A Jastrow factor for the transverse-field Ising model on two triangles that share a side

Each site has a spin ½ with Pauli matrices X, Y, Z, and a string is a product of these. Enclose the lowest eigenvalue E₀ of
  (a) H = 3Z₁Z₂ + 3Z₁Z₃ + Z₂Z₃ + Z₂Z₄ + Z₃Z₄ − 2X₁ − 4X₂ − 4X₃ − 5X₄
  (b) H = −Z₁Z₂ − Z₁Z₃ − Z₂Z₃ − Z₂Z₄ − Z₃Z₄ − 4X₁ − 5X₂ − 5X₃ − 4X₄
  (c) H = 2Z₁Z₂ + 2Z₁Z₃ − 3Z₂Z₃ + 2Z₂Z₄ + 2Z₃Z₄ − X₁ − X₂ − X₃ − X₄

Bounds are rounded outwards (lower ones down, upper ones up). Percentages come from the rounded numbers as printed.

(a) Call a bond broken if its ZZ term is positive, and let ψ be the product of a factor x for each broken bond. No off-diagonal element of H is positive, so the least value of Hψ/ψ is a lower bound (Barta). Flipping a spin multiplies ψ by x for each of its bonds that breaks, and by 1/x for each that heals. Divide the size of each ZZ coupling into shares for its first and second site. Then Hψ/ψ is a sum over sites of a field term, the coefficient of X times those factors, and a bond term, the shares of the broken bonds minus those of the others. Each site can be minimized separately. Take
bond | x | shares of its two sites
1–2 | 2/3 | 1, 2
1–3 | 2/3 | 3/4, 9/4
2–3 | 6/7 | 1/2, 1/2
2–4 | 7/8 | 1/2, 1/2
3–4 | 7/8 | 1/4, 3/4
Each line names a site's bonds, and gives its field term plus its bond term for every pattern, in binary order with 1 for broken (00, 01, 10, 11 for two bonds):
  site 1 (1–2, 1–3), x = (2/3, 2/3), shares (1, 3/4): −8/9 − 7/4, −2 − 1/4, −2 + 1/4, −9/2 + 7/4; least −11/4
  site 2 (1–2, 2–3, 2–4), x = (2/3, 6/7, 7/8), shares (2, 1/2, 1/2): −2 − 3, −128/49 − 2, −49/18 − 2, −32/9 − 1, −9/2 + 1, −288/49 + 2, −49/8 + 2, −8 + 3; least −5
  site 3 (1–3, 2–3, 3–4), x = (2/3, 6/7, 7/8), shares (9/4, 1/2, 1/4): −2 − 3, −128/49 − 5/2, −49/18 − 2, −32/9 − 3/2, −9/2 + 3/2, −288/49 + 2, −49/8 + 5/2, −8 + 3; least −501/98
  site 4 (2–4, 3–4), x = (7/8, 7/8), shares (1/2, 3/4): −245/64 − 5/4, −5 + 1/4, −5 − 1/4, −320/49 + 5/4; least −1035/196
So E₀ ≥ −11/4 − 5 − 501/98 − 1035/196 = −127/7 ≥ −18.1429.

For an upper bound, take these blocks side by side (unnormalized, with Z = 1 on ↑):
  |↑↑↑⟩ + 2|↑↑↓⟩ + 2|↑↓↑⟩ + 3|↑↓↓⟩ + 3|↓↑↑⟩ + 2|↓↑↓⟩ + 2|↓↓↑⟩ + |↓↓↓⟩ on sites 1, 2 and 3, with ⟨X₁⟩ = 7/9, ⟨X₂⟩ = ⟨X₃⟩ = 8/9, ⟨Z₂⟩ = ⟨Z₃⟩ = 0, ⟨Z₁Z₂⟩ = ⟨Z₁Z₃⟩ = −4/9, ⟨Z₂Z₃⟩ = 1/9
  |↑⟩ + |↓⟩ on site 4, with ⟨X₄⟩ = 1, ⟨Z₄⟩ = 0
A term's mean is the product of its parts' means in the blocks. This gives ⟨H⟩ = 3·(−4/9) + 3·(−4/9) + 1/9 − 2·(7/9) − 4·(8/9) − 4·(8/9) − 5 = −146/9 ≤ −16.2222.

Hence −18.1429 ≤ E₀ ≤ −16.2222, a gap of 12% of the trial energy's depth below the spectrum's mean (at 0). Numerically (uncertified) E₀ ≈ −16.4089, so the lower bound has 90% of the slack.

(b) Take
bond | x | shares of its two sites
1–2 | 7/8 | 1/2, 1/2
1–3 | 7/8 | 1/2, 1/2
2–3 | 7/8 | 1/2, 1/2
2–4 | 7/8 | 1/2, 1/2
3–4 | 7/8 | 1/2, 1/2
The site terms are
  sites 1 (1–2, 1–3) and 4 (2–4, 3–4), x = (7/8, 7/8), shares (1/2, 1/2): −49/16 − 1, −4, −4, −256/49 + 1; least −207/49
  sites 2 (1–2, 2–3, 2–4) and 3 (1–3, 2–3, 3–4), x = (7/8, 7/8, 7/8), shares (1/2, 1/2, 1/2): −1715/512 − 3/2, −35/8 − 1/2, −35/8 − 1/2, −40/7 + 1/2, −35/8 − 1/2, −40/7 + 1/2, −40/7 + 1/2, −2560/343 + 3/2; least −4091/686
So E₀ ≥ −207/49 − 4091/686 − 4091/686 − 207/49 = −6989/343 ≥ −20.3761.

For an upper bound, take these blocks side by side:
  5|↑↑↑⟩ + 4|↑↑↓⟩ + 4|↑↓↑⟩ + 4|↑↓↓⟩ + 4|↓↑↑⟩ + 4|↓↑↓⟩ + 4|↓↓↑⟩ + 5|↓↓↓⟩ on sites 1, 2 and 3, with ⟨X₁⟩ = ⟨X₂⟩ = ⟨X₃⟩ = 72/73, ⟨Z₂⟩ = ⟨Z₃⟩ = 0, ⟨Z₁Z₂⟩ = ⟨Z₁Z₃⟩ = ⟨Z₂Z₃⟩ = 9/73
  |↑⟩ + |↓⟩ on site 4, with ⟨X₄⟩ = 1, ⟨Z₄⟩ = 0
This gives ⟨H⟩ = −9/73 − 9/73 − 9/73 − 4·(72/73) − 5·(72/73) − 5·(72/73) − 4 = −1327/73 ≤ −18.1780.

Hence −20.3761 ≤ E₀ ≤ −18.1780, a gap of 12% of the trial energy's depth below the spectrum's mean (at 0). Numerically E₀ ≈ −18.3122, so the lower bound has 94% of the slack.

(c) Take
bond | x | shares of its two sites
1–2 | 1/2 | 5/4, 3/4
1–3 | 1/2 | 5/4, 3/4
2–3 | 3/4 | 3/2, 3/2
2–4 | 1/2 | 3/4, 5/4
3–4 | 1/2 | 3/4, 5/4
The site terms are
  sites 1 (1–2, 1–3) and 4 (2–4, 3–4), x = (1/2, 1/2), shares (5/4, 5/4): −1/4 − 5/2, −1, −1, −4 + 5/2; least −11/4
  sites 2 (1–2, 2–3, 2–4) and 3 (1–3, 2–3, 3–4), x = (1/2, 3/4, 1/2), shares (3/4, 3/2, 3/4): −3/16 − 3, −3/4 − 3/2, −1/3, −4/3 + 3/2, −3/4 − 3/2, −3, −4/3 + 3/2, −16/3 + 3; least −51/16
So E₀ ≥ −11/4 − 51/16 − 51/16 − 11/4 = −95/8 = −11.875.

For an upper bound, take these blocks side by side:
  7|↑⟩ + |↓⟩ on site 1, with ⟨X₁⟩ = 7/25, ⟨Z₁⟩ = 24/25
  |↓↓⟩ on sites 2 and 3, with ⟨X₂⟩ = ⟨X₃⟩ = 0, ⟨Z₂⟩ = ⟨Z₃⟩ = −1, ⟨Z₂Z₃⟩ = 1
  7|↑⟩ + |↓⟩ on site 4, with ⟨X₄⟩ = 7/25, ⟨Z₄⟩ = 24/25
This gives ⟨H⟩ = 2·(24/25)·(−1) + 2·(24/25)·(−1) − 3 + 2·(−1)·(24/25) + 2·(−1)·(24/25) − 7/25 − 7/25 = −11.24.

Hence −11.875 ≤ E₀ ≤ −11.24, a gap of 5.6% of the trial energy's depth below the spectrum's mean (at 0). Numerically E₀ ≈ −11.4074, so the lower bound has 74% of the slack.